A local energy with a node for a well between two plateaus

(a) A particle on the line has H = −d²/dx² + V with V = (1/4) tanh³x + 4 tanh²x − (1/2) tanh x (ħ²/2m = 1). E₀ < E₁ < … are its levels. Bound the excited level E₁.
(b) As in (a), with V = (1/2) tanh³x + 4 tanh²x − (1/2) tanh x.

Bounds are rounded outwards (lower ones down, upper ones up). Gaps and percentages come from the rounded numbers as printed.

(a) Put t = tanh x ∈ (−1, 1), so that t′ = 1 − t² and V = t³/4 + 4t² − t/2, which tends to 17/4 on the left and 15/4 on the right.

Let ξ = P exp(−∫W dx) have one node. States that vanish at ξ's node form a subspace of codimension one, on which Barta's argument works on each side, so E₁ ≥ inf U with U = Hξ/ξ = V + W′ − W² + (2WP′ − P″)/P. W is chosen to cancel the pole, and primes mean d/dx.

Take P = t and W = 0. Then
  2WP′ − P″ = 2t − 2t³ = (2 − 2t²)t
  V + W′ − W² = t³/4 + 4t² − t/2
  U = t³/4 + 2t² − t/2 + 2
  U − 31/16 = t³/4 + 2t² − t/2 + 1/16 = (t − 1/4)² + t²(t/4 + 1) ≥ 0
so E₁ ≥ 31/16 > 1.937.

Take P = t − 1/8 and W = 3t/5 − 1/5. Then
  2WP′ − P″ = −16t³/5 + 2t²/5 + 16t/5 − 2/5 = (16/5 − 16t²/5)(t − 1/8)
  V + W′ − W² = t³/4 + 76t²/25 − 13t/50 + 14/25
  U = t³/4 − 4t²/25 − 13t/50 + 94/25
  U − 1931/540 = t³/4 − 4t²/25 − 13t/50 + 497/2700 = (t − 5/6)²(t/4 + 77/300) + (7/1200)(1 − t) ≥ 0
so E₁ ≥ 1931/540 > 3.575.

Upper bound. The eigenvalues of H on any two-dimensional subspace, its Ritz values, lie above E₀ and E₁ in turn. Take φ = e^(x/4) (sech x)^(5/8) and the orthogonal χ = (t − 2/5)φ. Matrix elements are taken as (g, Hh) = ∫(g′h′ + Vgh). Averaging over the normalized φ², (n + 5/4)⟨tⁿ⁺¹⟩ = n⟨tⁿ⁻¹⟩ + (1/2)⟨tⁿ⟩, so ⟨t⟩ = 2/5, ⟨t²⟩ = 8/15, ⟨t³⟩ = 64/195, ⟨t⁴⟩ = 1376/3315 and ⟨t⁵⟩ = 64/221. Then
  (φ, Hφ) = ⟨t³/4 + 281t²/64 − 13t/16 + 1/16⟩ = 16/195 + 281/120 − 13/40 + 1/16 = 6743/3120
  (φ, Hχ) = ⟨t⁴/4 + 1573t³/320 − 451t²/160 − 19t/80 + 9/40⟩ = 344/3315 + 121/75 − 451/300 − 19/200 + 9/40 = 5698/16575
  (χ, Hχ) = ⟨t⁵/4 + 2061t⁴/320 − 1057t³/200 − 327t²/200 + 41t/50 + 81/100⟩ = 16/221 + 29541/11050 − 8456/4875 − 109/125 + 41/125 + 81/100 = 423401/331500
  ‖χ‖² = ⟨t² − 4t/5 + 4/25⟩ = 8/15 − 8/25 + 4/25 = 28/75
The Ritz values solve (E − 6743/3120)(E − 423401/123760) = 1159543/3663075, so E₀ ≤ 103631/37128 − √((233893/371280)² + 1159543/3663075) < 1.947 and E₁ ≤ 103631/37128 + √((233893/371280)² + 1159543/3663075) < 3.636.

So 3.575 ≤ E₁ ≤ 3.636, a gap of 2.9% of the spacing E₁ − E₀ (2.09). Numerically (uncertified) E₁ ≈ 3.6337. On the same scale the lower bounds 1.937 and 3.575 miss it by 81% and 2.8%, and the upper by 0.11%.

(b) Put t = tanh x ∈ (−1, 1), so that t′ = 1 − t² and V = t³/2 + 4t² − t/2, which tends to 4 on the left and 4 on the right.

Take P = t and W = 0. Then
  2WP′ − P″ = 2t − 2t³ = (2 − 2t²)t
  V + W′ − W² = t³/2 + 4t² − t/2
  U = t³/2 + 2t² − t/2 + 2
  U − 31/16 = t³/2 + 2t² − t/2 + 1/16 = (t − 1/4)² + t²(t/2 + 1) ≥ 0
so E₁ ≥ 31/16 > 1.937.

Take P = t − 1/40 and W = 3t/5 − 1/25. Then
  2WP′ − P″ = −16t³/5 + 2t²/25 + 16t/5 − 2/25 = (16/5 − 16t²/5)(t − 1/40)
  V + W′ − W² = t³/2 + 76t²/25 − 113t/250 + 374/625
  U = t³/2 − 4t²/25 − 113t/250 + 2374/625
  U − 1787/500 = t³/2 − 4t²/25 − 113t/250 + 561/2500 = (t − 2/3)²(t/2 + 211/420) + (3/700)(t − 23/45)² ≥ 0
so E₁ ≥ 1787/500 = 3.574.

Upper bound. Take φ = (sech x)^(1/2) and the orthogonal χ = tφ. Averaging over the normalized φ², (n + 1)⟨tⁿ⁺¹⟩ = n⟨tⁿ⁻¹⟩, so ⟨t⟩ = 0, ⟨t²⟩ = 1/2, ⟨t³⟩ = 0, ⟨t⁴⟩ = 3/8 and ⟨t⁵⟩ = 0. Then
  (φ, Hφ) = ⟨t³/2 + 17t²/4 − t/2⟩ = 17/8
  (φ, Hχ) = ⟨t⁴/2 + 19t³/4 − t²/2 − t/2⟩ = 3/16 − 1/4 = −1/16
  (χ, Hχ) = ⟨t⁵/2 + 25t⁴/4 − t³/2 − 3t² + 1⟩ = 75/32 − 3/2 + 1 = 59/32
  ‖χ‖² = ⟨t²⟩ = 1/2
The Ritz values solve (E − 17/8)(E − 59/16) = 1/128, so E₀ ≤ 93/32 − √((25/32)² + 1/128) = 93/32 − √633/32 < 2.121 and E₁ ≤ 93/32 + √((25/32)² + 1/128) = 93/32 + √633/32 < 3.693.

So 3.574 ≤ E₁ ≤ 3.693, a gap of 5.6% of the spacing E₁ − E₀ (2.13). Numerically (uncertified) E₁ ≈ 3.6866. On the same scale the lower bounds 1.937 and 3.574 miss it by 82% and 5.3%, and the upper by 0.30%.